The three lowest ³S levels of H⁻, with the repulsion screened at κ = 0.08

Two electrons move in continuous space around a fixed nucleus of charge 1. In atomic units,
H = p₁²/2 + p₂²/2 − 1/r₁ − 1/r₂ + exp(−0.08r₁₂)/r₁₂.
The ³S sector has L = 0, even parity and antisymmetry in the positions of 1 and 2. Its continuum starts at E∞ = −0.5, the 1s energy of H. Enclose its lowest levels E₁ ≤ E₂ ≤ E₃, relative to the binding energies Bₖ = E∞ − Eₖ, taking the bound on E₄ from a homotopy.

Bounds and the final ranges are rounded outwards (lower ends down, upper ends up), but Ritz values along the path to the nearest. Gaps, shortfalls and margins come from the printed numbers, unless stated otherwise.

The start. Dropping exp(−0.08r₁₂)/r₁₂ leaves the hydrogenic H(0), whose lowest ³S levels are at least −0.62500 (1s2s), −0.55556 (1s3s), −0.53125 (1s4s), −0.52000 (1s5s), −0.51389 (1s6s), −0.51021 (1s7s), −0.50782 (1s8s), −0.50618 (1s9s), −0.50500 (1s10s), −0.50414 (1s11s) and −0.50348 (1s12s).

The homotopy. H(t) = H(0) + t × exp(−0.08r₁₂)/r₁₂ increases with t, so a lower bound on a level holds for all later t. Each step picks a t at which level j is still under the known bound ρ on level j + 1, and bounds level j by Temple's inequality, Eⱼ ≥ ⟨H⟩ − σ²/(ρ − ⟨H⟩), for a function of 113 terms with variance σ². It starts from H(0)'s level 6, and rounds each bound down:
t | known | ⟨H(t)⟩ | σ² | new
0.9 | E₆ ≥ −0.51021 | −0.510265 | 3.73e-9 | E₅ ≥ −0.51034
1 | E₅ ≥ −0.51034 | −0.513306 | 4.08e-9 | E₄ ≥ −0.51331
So the index falls from 6 to 4, and that level's Ritz value at t = 1 is −0.51331.

The lowest Ritz values along the path, in the homotopy's space of 113 terms:
t | E₁ | E₂ | E₃ | E₄ | E₅
0 | −0.62500 | −0.55556 | −0.53125 | −0.52000 | −0.51389
0.25 | −0.59639 | −0.54573 | −0.52717 | −0.51799 | −0.51276
0.5 | −0.57302 | −0.53800 | −0.52381 | −0.51625 | −0.51173
0.75 | −0.55506 | −0.53194 | −0.52099 | −0.51470 | −0.51079
1 | −0.54251 | −0.52717 | −0.51857 | −0.51331 | −0.50993

Temple and Lehmann. Take the bound on E₄ as ρ = −0.51331. No level lies between E₃ and ρ, so (H − E₃)(H + 0.51331) ≥ 0. Any ψ with ⟨H⟩ < −0.51331 and variance σ² then gives E₃ ≥ ⟨H⟩ − σ²/(−0.51331 − ⟨H⟩). Temple's bound uses the third Rayleigh–Ritz function, and Lehmann's the function that maximizes the right-hand side, among
ψ = P(Ω) exp(−r₁ − 0.13r₂) + P(Ω − 2) exp(−r₁ − 0.36r₂) + P(Ω − 2) exp(−1.5r₁ − 1.5r₂) − (1 ↔ 2),
where each P(n) is any polynomial of degree n in r₁, r₂, r₁₂ (absent for n < 0). The table gives the Ritz upper bound, that function's variance, the two lower bounds, and the gap from Lehmann to Ritz.
Ω | terms | Ritz | σ² | Temple | Lehmann | gap/B₃ | seconds
1 | 4 | 0.008 | 0.120 | – | – | – | 0.03
2 | 11 | −0.5151 | 0.00209 | −1.7 | −0.527 | 0.64 | 0.07
3 | 25 | −0.518358 | 1.797e-4 | −0.554 | −0.51884 | 0.026 | 0.2
4 | 48 | −0.518561 | 1.31e-5 | −0.5211 | −0.518584 | 0.0012 | 0.4
5 | 83 | −0.5185695 | 2.70e-7 | −0.518621 | −0.5185710 | 8.1e-5 | 1
6 | 132 | −0.51856971 | 9.97e-9 | −0.5185717 | −0.51857001 | 1.6e-5 | 2
7 | 198 | −0.518569712 | 2.63e-10 | −0.518569763 | −0.518569737 | 1.3e-6 | 4
Up to Ω = 1 the Ritz value exceeds −0.51331, so no lower bound is given. At Ω = 3, by the unrounded values, Lehmann gives up about 8.1e-4 in ⟨H⟩ to cut σ² from 1.797e-4 to 5.47e-6. Interval arithmetic certifies −0.518569737 ≤ E₃ ≤ −0.518569712, and the upper bound gives the scale B₃ ≈ 0.01857.

A certificate of 12 terms:
ψ = (1 − 0.146r₂ + 0.000358r₁₂ + 0.00766r₂² − 0.00013r₂³) exp(−r₁ − 0.13r₂) + (−0.983 − 0.0959r₂ − 0.00166r₁ + 0.00145r₁r₂ − 0.00152r₂r₁₂ − 0.0013r₁r₁₂ + 0.000418r₁₂²) exp(−r₁ − 0.36r₂) − (1 ↔ 2)
has ⟨H⟩ ≈ −0.517591 and σ² ≈ 4.88e-6. Subtracting 4.88e-6/0.004281 gives E₃ ≥ −0.51874, which is 0.0092 B₃ short of the upper bound. Refitting without each term in turn, with unrounded coefficients, multiplies the shortfall by 6.2, 9.3, 1.8, 17, 31, 6.4, 3.6, 1.3, 3.0, 3.8, 3.5, 2.0.

What mattered for E₃. With the space at Ω = 5 restricted in one way at a time, the unrounded bounds lie this far from the unrounded Ritz value at Ω = 7, in units of B₃:
restriction | terms | Ritz above | Lehmann below
full space | 83 | 6.9e-6 | 6.9e-5
without exp(−r₁ − 0.36r₂) | 63 | 0.0054 | 6.5e-4
without exp(−1.5r₁ − 1.5r₂) | 76 | 1.3e-5 | 1.5e-4
no r₁₂ in P | 35 | 0.0039 | 0.0017
even powers of r₁₂ in P | 52 | 2.5e-4 | 6.0e-4
P linear in r₁₂ | 58 | 2.7e-5 | 4.8e-4
P quadratic in r₁₂ | 72 | 7.1e-6 | 1.2e-4

Level 2. The lower bound on E₃, rounded down, now serves as ρ = −0.51857, with
ψ = P(Ω) exp(−r₁ − 0.17r₂) + P(Ω − 2) exp(−1.5r₁ − 1.5r₂) − (1 ↔ 2).
Ω | terms | Ritz | σ² | Temple | Lehmann | gap/B₂ | seconds
1 | 4 | −0.485 | 0.0251 | – | – | – | 0.02
2 | 10 | −0.5268 | 1.78e-4 | −0.549 | −0.5331 | 0.23 | 0.03
3 | 21 | −0.52696 | 1.59e-4 | −0.546 | −0.52732 | 0.013 | 0.1
4 | 38 | −0.527151 | 7.58e-6 | −0.52804 | −0.527192 | 0.0015 | 0.2
5 | 63 | −0.5271652 | 1.19e-6 | −0.52731 | −0.5271718 | 2.4e-4 | 0.5
6 | 97 | −0.52716544 | 8.43e-7 | −0.527264 | −0.52716643 | 3.6e-5 | 1
7 | 142 | −0.52716561 | 1.30e-7 | −0.527181 | −0.52716580 | 7.0e-6 | 2
8 | 199 | −0.527165652 | 9.19e-9 | −0.5271668 | −0.527165688 | 1.3e-6 | 4
Up to Ω = 1 the Ritz value exceeds −0.51857, so no lower bound is given. At Ω = 2, by the unrounded values, Lehmann gives up about 9.2e-6 in ⟨H⟩ to cut σ² from 1.78e-4 to 5.17e-5. So −0.527165688 ≤ E₂ ≤ −0.527165652, and the upper bound gives the scale B₂ ≈ 0.02717.

A certificate of 11 terms:
ψ = (1 − 0.76r₂ − 0.16r₁₂ + 0.066r₁r₂ − 0.068r₁r₁₂ + 0.0061r₁₂² − 0.0017r₁r₂² + 0.0018r₁r₁₂² + 0.00055r₂³r₁₂ − 0.00052r₂²r₁₂² + 0.00016r₂r₁₂³) exp(−r₁ − 0.17r₂) − (1 ↔ 2)
has ⟨H⟩ ≈ −0.525383 and σ² ≈ 1.38e-5. Subtracting 1.38e-5/0.006813 gives E₂ ≥ −0.52741, which is 0.0090 B₂ short of the upper bound. Refitted without each term in turn, the shortfall grows by factors of 9.9, 26, 4.1, 3.5, 3.5, 2.1, 1.8, 1.8, 27, 6.9, 3.3.

Uncertified moments of three trial functions for E₂, where a cusp is the mean logarithmic slope of ψ at contact:
function | Ritz, Ω = 2 | Lehmann, Ω = 2 | Ritz, Ω = 8
⟨r₁⟩ = ⟨r₂⟩ | 13.06 | 13.17 | 13.14
⟨r₁₂⟩ | 24.71 | 24.91 | 24.85
⟨1/r₁₂⟩ | 0.05728 | 0.05549 | 0.05379
cusp in r₁ (Kato's value: −1) | −1.005 | −1.001 | −1.000

Level 1. The lower bound on E₂, rounded down, now serves as ρ = −0.5272, with
ψ = P(Ω) exp(−r₁ − 0.33r₂) + P(Ω − 2) exp(−1.5r₁ − 1.5r₂) − (1 ↔ 2).
Ω | terms | Ritz | σ² | Temple | Lehmann | gap/B₁ | seconds
0 | 1 | −0.471 | 0.0468 | – | – | – | 0.02
1 | 4 | −0.5366 | 0.00256 | −0.81 | −0.624 | 2.1 | 0.02
2 | 10 | −0.5419 | 3.21e-4 | −0.564 | −0.5441 | 0.052 | 0.04
3 | 21 | −0.542490 | 3.47e-5 | −0.5448 | −0.542564 | 0.0017 | 0.1
4 | 38 | −0.5425134 | 3.16e-7 | −0.542535 | −0.5425178 | 1.0e-4 | 0.3
6 | 97 | −0.54251363 | 3.88e-9 | −0.54251389 | −0.54251374 | 2.6e-6 | 1
Up to Ω = 0 the Ritz value exceeds −0.5272, so no lower bound is given. At Ω = 2, by the unrounded values, Lehmann gives up about 6.0e-4 in ⟨H⟩ to cut σ² from 3.21e-4 to 3.78e-5. So −0.54251374 ≤ E₁ ≤ −0.54251363, and the upper bound gives the scale B₁ ≈ 0.04251.

A certificate of 10 terms:
ψ = (1 + 0.728r₁ + 0.362r₁₂ + 0.294r₂² − 0.323r₁r₂ + 0.197r₁r₁₂ + 0.0132r₂²r₁₂ + 0.00524r₁r₂r₁₂ − 0.0062r₂r₁₂² + 0.00141r₂⁴) exp(−r₁ − 0.33r₂) − (1 ↔ 2)
has ⟨H⟩ ≈ −0.5425091 and σ² ≈ 1.43e-6. Subtracting 1.43e-6/0.0153091 gives E₁ ≥ −0.542603, which is 0.0021 B₁ short of the upper bound. Refitted without each term in turn, the shortfall grows by factors of 9.7, 10, 20, 36, 25, 15, 2.8, 3.0, 2.6, 9.6.

Where the slack in E₁ is. By quadrature, each range of the larger distance holds these shares of the Ritz function's probability and variance:
max(r₁, r₂) | probability at Ω = 4 | σ² at Ω = 2 | σ² at Ω = 4
below 0.5 | < 0.1% | 2.4% | 20.8%
0.5 to 3 | 0.2% | 44.5% | 54.9%
3 to 10 | 30.9% | 40.6% | 12.0%
10 to 30 | 68.5% | 12.4% | 10.7%
above 30 | 0.4% | 0.1% | 1.6%

What the starting level buys:
start at t = 0 | steps in t | E₄ ≥ | margin over E₃'s upper bound, in B₃
E₄ ≥ −0.52 | none | −0.52 | too low
E₅ ≥ −0.51389 | 0.88 | −0.51405 | 0.24
E₆ ≥ −0.51021 | 0.9, 1 | −0.51331 | 0.28
E₇ ≥ −0.50782 | 0.91, 1, 1 | −0.51331 | 0.28
E₈ ≥ −0.50618 | 0.91, 1, 1, 1 | −0.51331 | 0.28
E₉ ≥ −0.505 | 0.91, 1, 1, 1, 1 | −0.51331 | 0.28
E₁₀ ≥ −0.50414 | 0.91, 1, 1, 1, 1, 1 | −0.51331 | 0.28
E₁₁ ≥ −0.50348 | 0.905, 1, 1, 1, 1, 1, 1 | −0.51331 | 0.28

What follows. One unit of energy is about 27.211 eV, and the approximate values come from the lower ends. The last 2 columns show how far each lower bound falls short of the best upper one, divided by that level's scale.
k | Bₖ | ≈ Bₖ in eV | H(0) | Lehmann
1 | 0.04251363 to 0.04251374 | 1.16 | 1.9 | 2.6e-6
2 | 0.027165652 to 0.027165688 | 0.739 | 1.0 | 1.3e-6
3 | 0.018569712 to 0.018569737 | 0.505 | 0.68 | 1.3e-6
The fourth ³S level is bound by at most 0.014.